Bounds on the spin states of a square-planar d⁵ complex

The cluster has seven orbitals and nine electrons, with model parameters in eV:
- ion A: orbitals xz, yz, xy, z² and x²−y² at ε = −17.6, with x²−y² raised by 2; U = 5, J = 0.8
- ligand L: orbitals z² and x²−y² at ε = 0; no interaction
Each atom has Σ εᵢnᵢ + U Σ nᵢ↑nᵢ↓, plus Kanamori's (U − 5J/2)nᵢnⱼ − 2J Sᵢ·Sⱼ + J(c†ᵢ↑c†ᵢ↓cⱼ↓cⱼ↑ + h.c.) for each pair of its orbitals. The hopping −t Σσ (c†ᵢσ cⱼσ + h.c.) has t = 0.6 for A(z²)–L(z²); t = 1.02 for A(x²−y²)–L(x²−y²). Ligand orbitals are named after the d orbitals whose symmetry they share.

E(S) is this finite model's lowest energy with total spin S, measured from −60 eV, the rounded minimum without hopping. Which spin is lowest, and how much of the Hilbert space does a proof need?

Bounds are rounded outwards (lower ones down, upper ones up, after a tiny safety margin that can shift even round values). Unless stated otherwise, differences and percentages come from the printed numbers, and those marked ≤ are rounded up.

Write n(s) for an atom with n electrons and spin s. The atomic multiplets used below are
- A: 5(5/2) at −60; 5(3/2) at −57.354; 5(1/2) at −54.954; 6(2) at −59 and −57; 6(1) at −57.253 and −55.8; 6(0) at −55.653; 7(3/2) at −55.4 and −53.4; 7(1/2) at −54.524 and −53
- L: 0 for any filling

Sort the states of spin S into classes by the multiplet on each atom. If a state's parts have lengths xₖ, then ⟨H⟩ ≥ Σ fₖxₖ² − 2Σ τₖₗxₖxₗ, where fₖ is class k's atomic energy and τₖₗ, for l < k, is the norm of the hopping between two classes. So this comparison matrix's lowest eigenvalue bounds E(S) from below. H also conserves the parity of the electron count in each of {A(z²), L(z²)}, {A(x²−y²), L(x²−y²)}, A(xz), A(yz) and A(xy), so each parity sector can have its own matrix, and E(S) is at least the least of their bounds. Numerically a lowest state lies in (even, even, even, even, odd) for S = 1/2, (odd, even, odd, odd, even) for S = 3/2 and (odd, odd, odd, odd, odd) for S = 5/2. There the matrix has 25 classes for S = 1/2, 12 classes for S = 3/2 and four classes for S = 5/2, of which the table lists the main ones.

class | A L | f | τ to earlier rows, S = 1/2 | τ to earlier rows, S = 3/2 | τ to earlier rows, S = 5/2 | x² at the bound, S = 5/2 | true weight
1 | 5(5/2) 4(0) | 0 | no such state | no such state | – | 0.775 | 0.775
2 | 6(2) 3(1/2) | 1 | no such state | – | 0.600 to 1 | 0.149 | 0.149
3 | 5(3/2) 4(0) | 2.646 | no such state | 1.12 to 2 | no such state | – | –
4 | 6(1) 3(1/2) | 2.747 | – | 0.592 to 3 | no such state | – | –
5 | 6(2) 3(1/2) | 3 | no such state | no such state | 1.02 to 1 | 0.070 | 0.070
6 | 6(1) 3(1/2) | 4.2 | – | 0.867 to 3 | no such state | – | –
7 | 6(0) 3(1/2) | 4.347 | – | no such state | no such state | – | –
8 | 7(3/2) 2(0) | 4.6 | no such state | 0.474 to 2, 0.704 to 4, 0.367 to 6 | no such state | – | –
9 | 7(3/2) 2(1) | 4.6 | 1.15 to 4, 0.566 to 6 | 0.367 to 2, 0.909 to 4, 0.474 to 6 | no such state | – | –
10 | 5(1/2) 4(0) | 5.046 | 0.592 to 4, 1.23 to 6, 0.342 to 7 | no such state | no such state | – | –
11 | 7(1/2) 2(0) | 5.476 | 0.728 to 4, 0.420 to 7 | no such state | no such state | – | –
12 | 7(3/2) 2(0) | 6.6 | no such state | 1.14 to 2, 0.0927 to 4, 0.883 to 6 | no such state | – | –
13 | 7(1/2) 2(0) | 7 | 0.704 to 4, 0.346 to 6, 0.704 to 7 | no such state | no such state | – | –
14 | 7(1/2) 2(1) | 7 | 0.406 to 4, 0.200 to 6, 1.22 to 7 | 0.813 to 4, 0.600 to 6 | no such state | – | –
the rest | … | … | … | … | … | 0.006 | 0.006

With their entries unrounded, the whole matrices' lowest eigenvalues are at least 1.5027, 0.0119 and −0.5700. Next, keep all states below a cut in f. Alone they give an upper bound. Keeping their coupling to the rest, whose own block is replaced by floors from its comparison matrix, gives a lower bound. For S = 5/2 the cuts keep 1, 9, 17, 21 and 21 of 21 states. The last row is a verified diagonalization, and the others took 1.2 s in all.

method | E(1/2) | E(3/2) | E(5/2)
classes by charge alone | ≥ 0.865 | ≥ −0.443 | ≥ −0.869
classes by multiplet | ≥ 1.063 | ≥ −0.359 | ≥ −0.581
classes by multiplet and parity | ≥ 1.502 | ≥ 0.011 | ≥ −0.570
cut at 1 eV | ≥ 1.502 | ≥ 0.011 | [−0.570, 0.001]
cut at 3 eV | [1.502, 2.747] | [0.011, 0.402] | [−0.570, −0.281]
cut at 6 eV | [1.502, 1.859] | [0.047, 0.248] | [−0.570, −0.530]
cut at 10 eV | [1.599, 1.689] | [0.051, 0.060] | [−0.570, −0.569]
cut at 16 eV | [1.618, 1.620] | [0.051, 0.052] | [−0.570, −0.569]
all states | [1.6182, 1.6183] | [0.0514, 0.0515] | [−0.5700, −0.5699]

For S = 5/2 the multiplet bound in the sector shown is tight to 10⁻⁶ eV before rounding. The ground state is a sextet, and the quartet is 621.3 to 621.5 meV higher. Given its upper bound, the rows down to classes by charge alone already exclude the other spins shown.

With every hopping scaled, the bound by multiplet and parity and a numerical eigenvector give these brackets.

factor | E(1/2) | E(3/2) | E(5/2) | width/|E(5/2)|
0.25 | [2.66749, 2.66841] | [0.93160, 0.93187] | [−0.04331, −0.04330] | ≤0.03%
0.5 | [2.427, 2.440] | [0.7320, 0.7359] | [−0.16445, −0.16444] | ≤0.01%
1.5 | [0.195, 0.500] | [−0.987, −0.869] | [−1.10715, −1.10714] | ≤0.01%
2 | [−1.304, −0.768] | [−2.136, −1.915] | [−1.72088, −1.72087] | ≤0.01%